The order of the low levels of H₇⁵⁺ (regular heptagon, R = 3 bohr)

Two electrons move in the continuum around fixed nuclei: H(1), H(2), H(3), H(4), H(5), H(6) and H(7) go round a regular heptagon of side R, where R = 3. In atomic units Ĥ = h₁ + h₂ + 1/r₁₂, with h = −∇²/2 − 1/r_H(1) − 1/r_H(2) − 1/r_H(3) − 1/r_H(4) − 1/r_H(5) − 1/r_H(6) − 1/r_H(7). Energies omit the nuclear repulsion, 7·1/3 + 7·1/5.406 + 7·1/6.741 ≈ 4.667. The point group is D7h, with H(1) at (3.46, 0, 0) and the others placed by symmetry. Levels are numbered 1¹A₁′, 2¹A₁′, … in each sector. How much of their order can be proved?

Bounds are rounded outwards (lower ones down, upper ones up). Gaps come from the printed numbers.

The states of h below −1.08 are counted by the eigenvalues above 1 of its Birman–Schwinger kernel. Expanding that in 1995 Sturmians, with a bound on the rest, shows that eigenvalue number 19 is at most 0.999, so there are only 18: 3×a₁′ + 2×e₁′ + e₂′ + 2×e₃′ + a₂″ + e₁″ + e₂″. Gaussian orbitals |i⟩ approximate those, and e₁′ + e₁″ + e₃′ more allow for correlation. Bounds on their residuals prove h ≥ Σ eᵢ|i⟩⟨i| − 1.08(1 − P), where P projects on all 24. These are the main ones used below, with their radius about the centre of charge and their e:

orbital | √⟨r²⟩ | e
1a₁′ | 3.20 | −2.0174
1e₁′ | 3.42 | −1.9345
1e₂′ | 3.61 | −1.7785
1e₃′ | 3.77 | −1.6022

Without repulsion a configuration has its bare energy, the sum of its e. A state with an electron outside P is only known to lie above −2.0174 − 1.08 = −3.0974, a ceiling on every bound from these orbitals. Bazley's projection restores part of the repulsion: by Cauchy–Schwarz, 1/r₁₂ is at least the operator that is (Q r₁₂ Q)⁻¹ on a set Q of configurations and 0 elsewhere, so that replacement lowers every level. Here Q holds all 576 products, and the true Ĥ in the same space gives upper bounds (50 s). Each gap is relative to the level's distance below the one-electron ion at −2.012.

level | leading configuration (uncertified) | its bare energy | lower | upper | gap
1¹A₁′ | (1a₁′)² 79% | −2.0174 − 2.0174 = −4.0348 | −3.801 | −3.787 | 0.79%
1³E₁′ | 1a₁′ 1e₁′ 97% | −2.0174 − 1.9345 = −3.9519 | −3.761 | −3.746 | 0.87%
1¹E₂′ | (1e₁′)² 68% | −1.9345 − 1.9345 = −3.8690 | −3.669 | −3.654 | 0.91%
1¹E₁′ | 1a₁′ 1e₁′ 73% | −2.0174 − 1.9345 = −3.9519 | −3.650 | −3.631 | 1.2%
1³A₂′ | (1e₁′)² 96% | −1.9345 − 1.9345 = −3.8690 | −3.645 | −3.629 | 0.99%
1³E₂′ | 1a₁′ 1e₂′ 95% | −2.0174 − 1.7785 = −3.7959 | −3.574 | −3.554 | 1.3%
2¹A₁′ | (1e₁′)² 61% | −1.9345 − 1.9345 = −3.8690 | −3.544 | −3.517 | 1.8%
1³E₃′ | 1e₁′ 1e₂′ 93% | −1.9345 − 1.7785 = −3.7130 | −3.540 | −3.522 | 1.2%
2³E₁′ | 1e₁′ 1e₂′ 93% | −1.9345 − 1.7785 = −3.7130 | −3.474 | −3.451 | 1.6%
1¹E₃′ | 1a₁′ 1e₃′ 50% | −2.0174 − 1.6022 = −3.6196 | −3.469 | −3.446 | 1.6%
2¹E₂′ | 1a₁′ 1e₂′ 46% | −2.0174 − 1.7785 = −3.7959 | −3.469 | −3.437 | 2.2%
2³E₃′ | 1a₁′ 1e₃′ 65% | −2.0174 − 1.6022 = −3.6196 | −3.398 | −3.372 | 1.9%
2¹E₁′ | 1e₁′ 1e₂′ 57% | −1.9345 − 1.7785 = −3.7130 | −3.396 | −3.356 | 3.0%
2¹E₃′ | (1e₂′)² 52% | −1.7785 − 1.7785 = −3.5570 | −3.390 | −3.367 | 1.7%

The same calculation puts every other level at −3.311 or above, so exactly 2·1 + 6·2 + 1·3 + 5·6 = 47 states lie lower, counting each level's spin and spatial degeneracy. The proved order is 1¹A₁′ < 1³E₁′ < 1¹E₂′ < {1¹E₁′, 1³A₂′} < 1³E₂′ < {2¹A₁′, 1³E₃′} < {2³E₁′, 1¹E₃′, 2¹E₂′} < {2³E₃′, 2¹E₁′, 2¹E₃′}, with overlapping enclosures in braces. Repulsion puts 1¹E₃′ below 2¹E₁′, although 1a₁′ 1e₃′ starts 0.0934 above 1e₁′ 1e₂′.

Separate Temple–Lehmann bounds with correlated Gaussians narrow 1¹A₁′ to [−3.788367, −3.787874], 1³E₁′ to [−3.747855, −3.746944], 1¹E₂′ to [−3.65636, −3.65432] and 2¹A₁′ to [−3.5242, −3.5214].

Where one configuration makes up at least half of both a triplet and a singlet of the same symmetry, the best of these enclosures test Hund's rule. The means are those of the pure configuration in each spin:

configuration | levels | ⟨r₁₂⟩ | ⟨1/r₁₂⟩ | singlet − triplet | lower level
1a₁′ 1e₁′ | 1³E₁′, 1¹E₁′ | 5.39, 3.23 | 0.204, 0.421 | [0.096944, 0.116855] | triplet
1e₁′ 1e₂′ | 2³E₁′, 2¹E₁′ | 4.63, 4.49 | 0.258, 0.350 | [0.055, 0.118] | triplet
1a₁′ 1e₃′ | 2³E₃′, 1¹E₃′ | 4.61, 4.50 | 0.258, 0.339 | [−0.097, −0.048] | singlet